Bounds on ground-state correlations in the Hubbard model on the dimerized chain at n = 1

Spin-½ electrons move on an infinite one-dimensional lattice with sites A and B in each cell. Each cell's bonds, with the far end's cell offset in brackets, are of two types:
  α (strong): A–B, with t = 1
  β (weak): B–A(1), with t = 0.8
Each site has two bonds.

  H = −Σ_bonds t T_ij + Σ_sites (U/2) q_i²,

with T_ij = Σ_σ (c†_iσ c_jσ + h.c.) and q_i = n_i − 1. Here U = 4. There is n = 1 electron per site, and e is the ground-state energy per site. What can be proved about ⟨q(A0)²⟩ and ⟨T(B0,A1)⟩ and about other local means, in any ground state averaged over the translations and point symmetries of H? Sites are named by position, so B1 is site B of cell 1.

Bounds and proved ranges are rounded outwards (lower ends down, upper ends up), and a tiny safety margin can shift even round values. Percentages and ratios come from the printed numbers.

Averaging also over spin rotations and the particle–hole symmetry changes none of the means bounded here. The state's expectation values (moments) have the given density, and obey four more kinds of constraint. Minimizing and maximizing a mean over all symmetric moments that do so is a semidefinite program, whose dual certifies the range.

Positivity: ⟨O†O⟩ ≥ 0 for every O on one bond, and for all linear combinations of the following. Operators are taken from windows: those of radius 0 to 7, counted in bonds, around the sites B0 A1 hold 2, 4, 6, 8, 10, 12, 14 and 16 sites. The largest supplies c_i; b_i. That of radius 5 supplies S_i; {n_i, n_i²}; c_i c_i; c†_i c_j; c_i c_j; q_i c_j; S_i c_j; c†_i c_j c_j; S_i S_j. Here a pair i, j is a bond; b_iσ = (2n_i,−σ − 1)c_iσ; S is the spin. Adjoints and all spin components are included. Positivity is also imposed for all O on the sites A0 B0 A1 B1. These involve 849 moments and give e ≥ −0.5175.

Energy: a ground state lies below every trial state. Uncorrelated sites, filled at random so as to minimize just the on-site terms, have energy 0. A Hartree–Fock state (local spins up to 0.40, hardly any net spin) gives e ≤ −0.3901. Matrix-product states of bond dimension 16 and 40 give e ≤ −0.5056 and −0.5058. So the moments' energy is held below −0.5058.

Stationarity: ⟨[H, O]⟩ = 0 for every number-conserving O. A search among O of low degree gave 29 independent equations with no new moments, raising the bound to −0.5167. Examples follow. We write P_ij = c†_i↑ c†_i↓ c_j↓ c_j↑ + h.c., X_ij = Σ_σ (c†_iσ c_jσ + h.c.)(n_i,−σ − ½), Y_ij = Σ_σ (c†_iσ c_jσ + h.c.)(n_i,−σ − n_j,−σ)², S_ij = ½ c†_i σ c_j + h.c. (σ being the Pauli matrices) and R_kij = c†_k↑ c†_k↓ (c_i↓ c_j↑ + c_j↓ c_i↑) + h.c.
O = Σ_σ (n_i,−σ − ½) c†_iσ c_jσ − h.c., with i = B0, j = A0, gives after merging equivalent terms
  −1 + 2⟨q(A0)²⟩ − ⟨q(A0) q(B0)⟩ + 4⟨S(A0)·S(B0)⟩ + 2⟨P(A0,B0)⟩ + 2⟨Y(A0,B0)⟩ + 0.8⟨X(A0,A1)⟩ − 0.4⟨q(B0) T(A0,A1)⟩ + 1.6⟨S(B0)·S(A0,A1)⟩ + 0.8⟨R(B0,A0,A1)⟩ = 0.
From the best trial state's unrounded means these terms are about −1.00, 0.36, 0.13, −2.15, 0.26, 2.46, 0.002, 0.06, −0.24 and 0.12, which cancel to two decimals. Without stationarity, the moments found at the lowest and highest ⟨q(A0)²⟩ make it −0.57 and 0.53.
O = Σ_σ (n_i,−σ − ½) c†_iσ c_jσ − h.c., with i = A1, j = B0, gives after merging equivalent terms
  −0.8 + 1.6⟨q(A0)²⟩ + ⟨X(A1,A0)⟩ − 0.8⟨q(B0) q(A1)⟩ + 3.2⟨S(B0)·S(A1)⟩ + 1.6⟨P(B0,A1)⟩ + 2⟨Y(B0,A1)⟩ − 0.5⟨q(A1) T(B0,B1)⟩ + 2⟨S(A1)·S(B0,B1)⟩ + ⟨R(A1,B0,B1)⟩ = 0.
From the best trial state's unrounded means these terms are about −0.800, 0.289, 0.075, 0.027, −0.376, 0.054, 0.809, 0.073, −0.296 and 0.145, which cancel to three decimals. Without stationarity, the moments found at the lowest and highest ⟨q(A0)²⟩ make it −0.24 and 0.23.

Stability: the state is a ground state of H − μN for some chemical potential μ, so ⟨O†[H − μN, O]⟩ ≥ 0. This is imposed for linear combinations of one-site operators from the window of radius 5. Particle–hole symmetry allows μ = 0, so they may add or remove particles. For Hermitian O it is the sum rule ⟨[O, [H, O]]⟩ ≥ 0:
  O = q(A1) gives ⟨T(A1,B1)⟩ + 0.8⟨T(B0,A1)⟩ ≥ 0.

The table has the proved ranges as constraints are added, and then as some are weakened again.
constraints | ⟨q(A0)²⟩ | ⟨T(B0,A1)⟩ | seconds
single bonds and energy | 0.0243 to 0.6206 | 0.228 to 2.000 | 0.1
positivity and energy | 0.1361 to 0.2344 | 0.388 to 0.901 | 6
+ stationarity | 0.1699 to 0.2037 | 0.462 to 0.847 | 6
+ stability | 0.1699 to 0.2037 | 0.462 to 0.847 | 7
all four, with the mean-field ceiling −0.3901 | 0.1185 to 0.2853 | 0.179 to 1.277 | 6
no energy ceiling | 0.0000 to 0.2889 | −0.001 to 1.280 | 5
no energy ceiling and no stability | 0.0000 to 1.0000 | −1.300 to 1.301 | 4
For ⟨q(A0)²⟩, stationarity narrows the range by 66%. With no ceiling it is 8.5 times as wide, and there stability cuts 71% of the range. For ⟨T(B0,A1)⟩, stationarity narrows the range by 25%. With no ceiling it is 3.3 times as wide, and there stability cuts 51% of the range.

With all constraints, the proved ranges are these, beside uncertified values.
mean | bonds apart | proved range | best trial state | mean field
⟨q(A0)²⟩ | 0 | 0.1699 to 0.2037 | 0.1809 | 0.1753
⟨T(B0,A1)⟩ | 1 | 0.462 to 0.847 | 0.532 | 0.701
⟨T(A0,B0)⟩ | 1 | 1.066 to 1.362 | 1.310 | 0.921
⟨T(B0,A2)⟩ | 3 | −0.276 to 0.034 | −0.045 | −0.064
⟨T(A0,B1)⟩ | 3 | −0.369 to −0.140 | −0.262 | −0.087
⟨S(B0)·S(A1)⟩ | 1 | −0.306 to −0.066 | −0.118 | −0.208
⟨S(A0)·S(B0)⟩ | 1 | −0.571 to −0.374 | −0.537 | −0.242
⟨S(A0)·S(A1)⟩ | 2 | 0.022 to 0.152 | 0.077 | 0.163
⟨S(B0)·S(A2)⟩ | 3 | −0.209 to 0.120 | −0.022 | −0.163
⟨q(A0) q(B0)⟩ | 1 | −0.140 to −0.098 | −0.129 | −0.106
⟨q(B0) q(A1)⟩ | 1 | −0.066 to −0.024 | −0.034 | −0.061
⟨q(A0) q(A1)⟩ | 2 | −0.023 to 0.006 | −0.006 | −0.003
⟨q(A0) q(B1)⟩ | 3 | −0.034 to 0.030 | −0.004 | −0.001
⟨P(A0,B0)⟩ | 1 | 0.099 to 0.139 | 0.129 | 0.106
⟨P(B0,A1)⟩ | 1 | 0.025 to 0.064 | 0.034 | 0.061
⟨P(A0,A1)⟩ | 2 | −0.021 to 0.005 | −0.006 | −0.003

The sign of the spin correlation is antiferromagnetic for ⟨S(B0)·S(A1)⟩ and ⟨S(A0)·S(B0)⟩, and ferromagnetic for ⟨S(A0)·S(A1)⟩, and left open for ⟨S(B0)·S(A2)⟩. The ranges prove, for instance, ⟨T(A0,B0)⟩ > ⟨T(B0,A1)⟩, ⟨S(B0)·S(A1)⟩ > ⟨S(A0)·S(B0)⟩, ⟨q(B0) q(A1)⟩ > ⟨q(A0) q(B0)⟩ and ⟨P(A0,B0)⟩ > ⟨P(B0,A1)⟩. They exclude the mean-field value of ⟨T(A0,B0)⟩, ⟨T(A0,B1)⟩, ⟨S(A0)·S(B0)⟩ and ⟨S(A0)·S(A1)⟩. The energy itself is known to 2.2% of the 0.5058 gained over the uncorrelated sites: −0.5167 ≤ e ≤ −0.5058.